Driven Jaynes–Cummings model with a Kerr term: lowest level of a sector

A doublet (σz = ±1, σ₊ = σ₋† = |↑⟩⟨↓|) couples to an untruncated oscillator a. In units of a's quantum,
H = a†a + 0.5σz + 0.25a†²a² + 1.5(aσ₊ + a†σ₋) + 0.25(σ₊ + σ₋).
Enclose the lowest energy E among the states that H connects to |0,↓⟩ (no quanta).

Bounds are rounded outwards (lower ones down, upper ones up). Gaps, misses and percentage errors come from the printed numbers.

aσ₊ annihilates |0,↓⟩, and σ₊ and a†σ₋ alternately generate |0,↓⟩, |0,↑⟩, |1,↓⟩, |1,↑⟩, |2,↓⟩, …. In this chain d(n) = ⟨n|H|n⟩ and β(n) = ⟨n−1|H|n⟩², counting sites from 0.
|j,↓⟩: d(2j) = 0.25j² + 0.75j − 0.5, β(2j) = 2.25j.
|j,↑⟩: d(2j+1) = 0.25j² + 0.75j + 0.5, β(2j+1) = 0.0625.
Thus d = −0.5, 0.5, 0.5, 1.5, 2, 3, 4, 5, … and β = 0, 0.0625, 2.25, 0.0625, 4.5, 0.0625, 6.75, 0.0625, ….

For any weight q > 0, a link can lower the energy by at most qψ(n)² + (β/q)ψ(n−1)², by a completed square. So H ≥ diag R, with R(n) = d(n) − q(n) − β(n+1)/q(n+1) and q(0) = 0. The weights q(2j) = 1.5j and q(2j+1) = 0.25 give
R(2j) = 0.25j² + 0.75j − 0.5 − 1.5j − 0.25 = 0.25j² − 0.75j − 0.75,
R(2j+1) = 0.25j² + 0.75j + 0.5 − 0.25 − 1.5 = 0.25j² + 0.75j − 1.25.
So R = −0.75, −1.25, −1.25, −0.25, −1.25, … and E ≥ R(1) = −1.25.

Now keep sites 0 to 5 exact. For the tail, q(2j) = 1.5j and q(2j+1) = 1 give
R(2j) = 0.25j² + 0.75j − 0.5 − 1.5j − 0.0625 = 0.25j² − 0.75j − 0.5625,
R(2j+1) = 0.25j² + 0.75j + 0.5 − 1 − 1.5 = 0.25j² + 0.75j − 2.
Beyond site 5, R(n) ≥ R(6) = −0.5625 ≥ x = −1.083, so there the pivots of H − x, eliminated inwards by p(n) = d(n) − x − β(n+1)/p(n+1), are at least q(n). From q(6) = 4.5, rounding down:
p(5): 4.083 − 6.75/4.5 → 2.583
p(4): 3.083 − 0.0625/2.583 → 3.058
p(3): 2.583 − 4.5/3.058 → 1.111
p(2): 1.583 − 0.0625/1.111 → 1.526
p(1): 1.583 − 2.25/1.526 → 0.108
p(0): 0.583 − 0.0625/0.108 → 0.004
All are positive, so E ≥ −1.083. The state ψ = (9, −20, 20, −4, 3) has Σψ² = 906 and Σdψ² = −40.5 + 200 + 200 + 24 + 18 = 401.5, and the links subtract 2(180√0.0625 + 400√2.25 + 80√0.0625 + 12√4.5) ≥ 1380.91, so ⟨H⟩ ≤ (401.5 − 1380.91)/906 ≤ −1.081.

The coupling lowers the level by S = d(0) − E ≈ 0.582. Each row is a separate certificate, whose pivots keep more digits than the worked ones.
last site kept | lower (pivots) | upper (chain cut there) | gap/S | time
1 | −1.11 | −0.55 | 0.96 | 3 ms
2 | −1.085 | −1.057 | 0.048 | 4 ms
3 | −1.083 | −1.067 | 0.027 | 3 ms
4 | −1.08247 | −1.08179 | 0.0012 | 4 ms
6 | −1.0820350 | −1.0820335 | 2.6e-6 | 3 ms
7 | −1.082033841 | −1.082033763 | 1.3e-7 | 3 ms

The bound −1.25 misses by 29% of S, of which 38% is ⟨R⟩ − R(1) and 62% the dropped squares. Uncertified, ⟨a†a⟩ ≈ 0.478 and ⟨σz⟩ ≈ −0.056.

Second-order perturbation theory about site 0 gives −0.5 − 0.0625/1 ≈ −0.563, which is too high by 89% of S. Fourth order adds (0.0625/1²)(0.0625/1 − 2.25/1) ≈ −0.137, and the sum, −0.700, is too high by 66% of S.

With the couplings scaled by λ, new round weights, and the miss and S taken from each row's upper bound:
λ | bound from the least R | E | its miss/S
0.25 | −0.50625 | [−0.50452, −0.50451] | 39%
0.5 | −0.5625 | [−0.5324, −0.5323] | 93%
1.5 | −2.94 | [−1.90, −1.89] | 76%
2 | −3.90 | [−2.83, −2.82] | 47%
3 | −6.75 | [−5.03, −5.02] | 38%